A Coulomb centre in an anisotropic trap

(a) A particle in three dimensions has H = p₁² + p₂² + (1/4)p₃² − 1/r + x²/16 + y² + z²/16, with ħ = 1 and momenta p₁, p₂, p₃ along x, y, z. Enclose its lowest energy E₀.
(b) As in (a), with H = p₁² + p₂² + (1/4)p₃² − 1/r + x² + y² + z²/16.

Bounds are rounded outwards (lower ones down, upper ones up). Gaps and percentages come from the rounded numbers as printed.

(a) Split the coefficient of pᵢ² as sᵢ² + tᵢ². Expanding Σ‖(sᵢ∂ᵢ + κxᵢ/r)ψ‖² ≥ 0 gives Σsᵢ²pᵢ² ≥ (κ/r)Σsᵢ(1 − xᵢ²/r²) − κ², and the last sum is at least that of the two smallest sᵢ, so κ can be set to cancel the Coulomb term. The rest of each kinetic term goes to the trap, as t²p² + w²x² ≥ tw.

All of the kinetic energy: s = (1, 1, 1/2) needs κ = 1/(1/2 + 1) = 2/3, so E₀ ≥ −4/9 > −0.45.

One share for all axes: s = (4/5, 4/5, 2/5) leaves t = (3/5, 3/5, 3/10), and needs κ = 1/(2/5 + 4/5) = 5/6, so E₀ ≥ −25/36 + 3/20 + 3/5 + 3/40 = 47/360 > 0.13.

A share for each axis: s = (3/5, 3/5, 12/25) leaves t = (4/5, 4/5, 7/50), and needs κ = 1/(12/25 + 3/5) = 25/27, so E₀ ≥ −625/729 + 1/5 + 4/5 + 7/200 > 0.17.

A radial state sees the averages over the axes, (3/4)(−∇² + V) with V = r²/2 − 4/(3r); call the bracket's lowest level ε. Take ψ = (1 + 3r)φ with φ = e^(−2r), so that ψ′/φ = 1 − 6r. Averaging over the normalized φ², ⟨rⁿ⁺¹⟩/⟨rⁿ⟩ = (n + 3)/4, so ⟨1/r⟩ = 2, ⟨r⟩ = 3/4, ⟨r²⟩ = 3/4, ⟨r³⟩ = 15/16 and ⟨r⁴⟩ = 45/32. Then
  norm = ⟨9r² + 6r + 1⟩ = 27/4 + 9/2 + 1 = 49/4
  kinetic = ⟨36r² − 12r + 1⟩ = 27 − 9 + 1 = 19
  potential = ⟨9r⁴/2 + 3r³ + r²/2 − 12r − 8 − 4/(3r)⟩ = 405/64 + 45/16 + 3/8 − 9 − 8 − 8/3 = −1949/192
and ε ≤ (19 − 1949/192)/(49/4) = 1699/2352 < 0.73. Hence, from the unrounded value, E₀ ≤ (3/4)ε ≤ 1699/3136 < 0.55.

So 0.17 ≤ E₀ ≤ 0.55, a gap of 35% of the kinetic energy (1.10). Numerically (uncertified) E₀ ≈ 0.399. On the same scale the lower bounds −0.45, 0.13 and 0.17 miss it by 77%, 24% and 21%, and the upper by 14%.

(b) All of the kinetic energy: s = (1, 1, 1/2) needs κ = 1/(1/2 + 1) = 2/3, so E₀ ≥ −4/9 > −0.445.

One share for all axes: s = (4/5, 4/5, 2/5) leaves t = (3/5, 3/5, 3/10), and needs κ = 1/(2/5 + 4/5) = 5/6, so E₀ ≥ −25/36 + 3/5 + 3/5 + 3/40 = 209/360 > 0.580.

A share for each axis: s = (3/5, 3/5, 12/25) leaves t = (4/5, 4/5, 7/50), and needs κ = 1/(12/25 + 3/5) = 25/27, so E₀ ≥ −625/729 + 4/5 + 4/5 + 7/200 > 0.777.

A radial state sees the averages over the axes, (3/4)(−∇² + V) with V = 11r²/12 − 4/(3r); call the bracket's lowest level ε. The state ψ = e^(−a²r²/2) has ⟨rⁿ⁺²⟩/⟨rⁿ⟩ = (n + 3)/(2a²) and ⟨r⟩ = 2/(√π·a), and kinetic energy 3a²/2. So ⟨−∇² + V⟩ = 3a²/2 + 11/(8a²) − 8a/(3√π), which has a minimum near a = 1.13, and a = 6/5 gives ε ≤ 54/25 + 275/288 − 16/(5√π) < 1.310. Hence, from the unrounded value, E₀ ≤ (3/4)ε ≤ 22427/9600 − 12/(5√π) < 0.983.

So 0.777 ≤ E₀ ≤ 0.983, a gap of 13% of the kinetic energy (1.53). Numerically (uncertified) E₀ ≈ 0.9092. On the same scale the lower bounds −0.445, 0.580 and 0.777 miss it by 89%, 22% and 8.6%, and the upper by 4.8%.